Temple's bound for He₅H₂¹¹⁺ as a piece of the square lattice

Nuclei 1–7, of charges 1, 2, 2, 2, 2, 2, 1, are fixed in the xy plane at (0,0), (0,1), (1,0), (1,1), (1,2), (2,1) and (2,2), in units of 2. An electron in ℝ³, at distances r₁, …, r₇ from them, has H = −½Δ − 1/r₁ − 2/r₂ − … − 2/r₆ − 1/r₇ in atomic units. We enclose its ground energy E from a trial function's mean ⟨H⟩ and variance σ².

Bounds are rounded outwards (lower ones down, upper ones up), and gaps come from the printed numbers. Each basis's ⟨H⟩ and Eckart's numerator are rounded up, and ρ and Eckart's denominator down.

The point group D₂h makes the sites within {1,7} and {2,3,5,6} equivalent. The distances, which the sums use unrounded, are
site | to 1 | to 2 | to 3 | to 4 | to 5 | to 6 | to 7 | others' charge/distance, summed | ⟨H⟩ in its 1s orbital
1 | 0 | 2 | 2 | 2.83 | 4.47 | 4.47 | 5.66 | 3.78 | −4.16
2 | 2 | 0 | 2.83 | 2 | 2.83 | 4 | 4.47 | 3.64 | −5.64
4 | 2.83 | 2 | 2 | 0 | 2 | 2 | 2.83 | 4.71 | −6.70

The ground state has no node, so the group leaves it unchanged, and all trial functions below are invariant too. If ρ is at most the next level of that symmetry, then ⟨(H−E)(H−ρ)⟩ ≥ 0, so E ≥ ⟨H⟩ − σ²/(ρ − ⟨H⟩) once ⟨H⟩ < ρ. Birman–Schwinger with N Sturmian shells on each of the 7 sites and a bounded tail certifies these floors under the first three such levels:
N | lowest | second | third | time
2 | −14.3 | −14.3 | −10.9 | 10 ms
4 | −8.18 | −8.03 | −5.68 | 10 ms
6 | −7.04 | −6.31 | −4.66 | 30 ms
8 | −6.86 | −5.84 | −4.42 | 80 ms
12 | −6.78 | −5.65 | −4.37 | 0.5 s
16 | −6.764 | −5.606 | −4.354 | 3.6 s
So take ρ = −5.61.

As a first trial function u, add up
e^(−2rᵢ²) + e^(−12rᵢ²) for i = 2,3,5,6;
3e^(−0.4r₄²) + 10e^(−2r₄²) + 7e^(−12r₄²).
With T = −½Δ and V = T − H, normalized u has ⟨T⟩ = 1.79, ⟨V⟩ = 8.49, ‖Tu‖² = 12.49, 2⟨Tu,Vu⟩ = 49.64 and ⟨V²⟩ = 85.58. So ⟨H⟩ is in [−6.70, −6.69] and σ² = ‖Hu‖² − ⟨H⟩² ≈ 12.49 − 49.64 + 85.58 − 44.88, from unrounded integrals, is at most 3.55, which gives E ≥ −6.70 − 3.55/1.08 ≥ −9.99.

Now give each site Gaussians with exponents 0.1×2.5ʲ, j = 0–31 for s, 1–10 for p, 1–6 for d and 2–4 for f, and keep their combinations of that symmetry; the interval integrals take 8.7 s. Temple uses the Ritz vector, and Lehmann's bound is Temple's maximized over the basis, which grows in j or in angular momentum, whichever gives the smaller σ². The split is the percentage of σ² within 0.06 of a site, from 0.06 to 0.6, and beyond 0.6 (uncertified).
basis | size | ⟨H⟩ | σ² ≤ | split | Temple | Lehmann | its gap/(−E)
s, j≤3 | 12 | −6.564 | 4.18 | 39/52/9 | −10.95 | −9.77 | 47%
s, j≤6 | 21 | −6.733 | 2.90 | 86/12/2 | −9.32 | −8.52 | 26%
s, j≤10 | 33 | −6.738 | 0.623 | 89/3/8 | −7.30 | −7.24 | 7.4%
s, j≤15 | 48 | −6.7381 | 0.125 | 48/11/41 | −6.849 | −6.837 | 1.5%
s, j≤20 | 63 | −6.7381 | 0.0707 | 9/20/71 | −6.801 | −6.781 | 0.64%
sp, j≤20 | 93 | −6.7479 | 0.0337 | 21/11/68 | −6.778 | −6.774 | 0.39%
spd, j≤20 | 135 | −6.75173 | 0.00739 | 82/4/14 | −6.7583 | −6.7577 | 0.088%
spd, j≤25 | 150 | −6.75173 | 0.00207 | 36/15/49 | −6.7536 | −6.7532 | 0.022%
spdf, j≤25 | 168 | −6.751781 | 0.00138 | 51/16/33 | −6.75299 | −6.75269 | 0.013%
spdf, j≤31 | 186 | −6.751781 | 0.000840 | 19/26/55 | −6.75252 | −6.75221 | 0.0064%
In the last row Temple's bound is 0.000840/1.14 ≈ 0.00074 under ⟨H⟩, and beats the Sturmian floor −6.764.

Raising the top exponent from 954 to 93132 divides σ² by 5.0 and lifts Temple's bound by 0.45, while the unrounded ⟨H⟩ moves by 2×10⁻⁵. A missing cusp costs variance in proportion to (charge × ψ)² at the site. The best ψ has |ψ| = 0.013 at {1,7}, |ψ| = 0.20 at {2,3,5,6} and |ψ| = 1.5 at {4}, which, counting every site, predicts shares of <1%, 7% and 93%; within 0.06 of the sites, the row s, j≤10 has <1%, 6% and 94%.

Leaving out some of the 186 functions moves the two unrounded bounds as follows:
left out | ⟨H⟩ rises by | Lehmann falls by
j>10 | 2.2×10⁻⁵ | 0.40
exponents up to 0.25 | 4.4×10⁻⁵ | 0.00020
p | 0.0022 | 0.0073
d | 0.0031 | 0.014
f | 4.7×10⁻⁵ | 0.00046
those on {1,7} | 3.9×10⁻⁵ | 0.00025
those on {2,3,5,6} | 0.026 | 0.013
those on {4} | 0.39 | 0.14

The second level's floor from N = 4, −8.03, is under E itself and can't serve as ρ. With ρ = −6.31 from N = 6, Temple's last gap would be 0.0019 in place of 0.00074. Ignoring symmetry, ρ couldn't exceed the first excited level, about −5.794 (uncertified), which would widen the gap at least 1.1-fold. Lehmann's method with two levels under ρ = −4.36 gives E ≥ −6.75198. Its floor for the second level of this symmetry, with the second Ritz value, puts that level in [−5.57714, −5.57687], which is [1.17464, 1.17511] above E. By Eckart's inequality, at most (⟨H⟩ − E)/(ρ − E) ≤ 0.00020/1.14 ≤ 0.00018 of the last Ritz vector's squared norm lies outside the true state. Altogether −6.75198 ≤ E ≤ −6.751781.